Quantum Max Cut on a triangular orthobicupola

On 12 qubits, hᵢⱼ = (1 − SWAPᵢⱼ)/2 projects on a singlet. Bound the top eigenvalue λ of Σ hᵢⱼ over the 24 edges 1–2, 1–6, 1–7, 1–10, 2–3, 2–7, 2–10, 3–4, 3–8, 3–11, 4–5, 4–8, 4–11, 5–6, 5–9, 5–12, 6–9, 6–12, 7–8, 7–9, 8–9, 10–11, 10–12, 11–12.

Bounds are rounded outwards (lower ones down, upper ones up). Percentages come from the printed bounds, and the share of λ that the matching achieves is rounded down.

Any state's score bounds λ from below. A maximum cut, {1,2,5,8,9,11,12} | {3,4,6,7,10}, misses 1–2, 3–4, 5–9, 5–12, 8–9, 11–12, and scores 18/2 as a product state. Singlets on the matching 1–10, 2–7, 3–11, 4–8, 5–12, 6–9 leave 1/4 on the other edges, and score 6 + 18/4 = 10.5.

From above, a star of d edges has Σh ≤ (d+1)/2, so the positive parts of 2⟨h⟩ − 1 form a fractional matching. Its dual, yᵢ + yⱼ ≥ 1 with y = 1/2 on every vertex, gives λ ≤ (24 + 6)/2 = 15.

Squares of Hermitian operators are nonnegative, and expand by h² = h and {hᵢⱼ, hᵢₖ} = (hᵢⱼ + hᵢₖ − hⱼₖ)/2. Images are under the 12 symmetries generated by (1 2)(3 6)(4 5)(8 9)(11 12), (7 10)(8 11)(9 12) and (1 4)(2 3)(5 6)(7 8)(10 11).
  (2 − (h₁,₆ + h₁,₇ + h₁,₁₀))² = 4 − 2(h₁,₆ + h₁,₇ + h₁,₁₀) − 0.5(h₆,₇ + h₆,₁₀ + h₇,₁₀), weight 3, 6 images
  (3 − 2(h₁,₂ + h₁,₇ + h₂,₇))² = 9 − 6(h₁,₂ + h₁,₇ + h₂,₇), weight 1, 6 images
  (3 − 2(h₇,₈ + h₇,₉ + h₈,₉))² = 9 − 6(h₇,₈ + h₇,₉ + h₈,₉), weight 2, 2 images
The weighted sum is ≥ 0, with constant 6×3×4 + 6×9 + 2×2×9 = 162. Dropping non-edges, each coefficient of −h should reach 12:
  1–2, 3–4, 5–6: 2×6 = 12
  1–6, 2–3, 4–5: 2×3×2 = 12
  12 edges like 1–7: 3×2 + 6 = 12
  7–8, 7–9, 8–9, 10–11, 10–12, 11–12: 2×6 = 12
So λ ≤ 162/12 = 13.5.

Diagonalization certifies 12.46629 ≤ λ ≤ 12.46630. Measured from the lower end, the stars are 20% off and these squares 8.3%. At level k of a hierarchy, a semidefinite program finds the best sum of squares of degree-k polynomials in Paulis or swaps:
  Pauli level 1 (10 moments): λ ≤ 17.1843, 38% off
  swap level 1 (162 moments): λ ≤ 12.7845, 2.6% off
  Pauli level 2 (162 moments, 0.1 s): λ ≤ 12.6068, 1.1% off
  swap level 1 plus products of two edges (1013 moments, 4 s): λ ≤ 12.46630, <0.001% off

Uncertified ⟨h⟩ at swap level 1 (in brackets, the top eigenstate), for one edge of each symmetry class: 0.17 (0.08) on 1–2, 0.66 (0.63) on 1–6, 0.61 (0.65) on 1–7, 0.49 (0.43) on 7–8.

Total spin 6 scores 0. For each lower total spin S, the top eigenvalue, and its bound from swap level 1 with ⟨hS²⟩ = S(S+1)⟨h⟩ imposed:
  S = 5, irrep [11,1], dimension 12 − 1 = 11: x/2 ≈ 3.257, where x³ − 13x² + 51x − 57 = 0; bound 3.538
  S = 4, irrep [10,2], dimension 66 − 12 = 54: 6.227; bound 6.691
  S = 3, irrep [9,3], dimension 220 − 66 = 154: 8.784; bound 9.140
  S = 2, irrep [8,4], dimension 495 − 220 = 275: 10.548; bound 10.967
  S = 1, irrep [7,5], dimension 792 − 495 = 297: 11.759; bound 12.186
  S = 0, irrep [6,6], dimension 924 − 792 = 132: 12.466; bound 12.785
Only S = 0 has a bound reaching λ.

By the printed squares alone, the matching achieves 10.5/13.5 ≥ 77.7% of λ.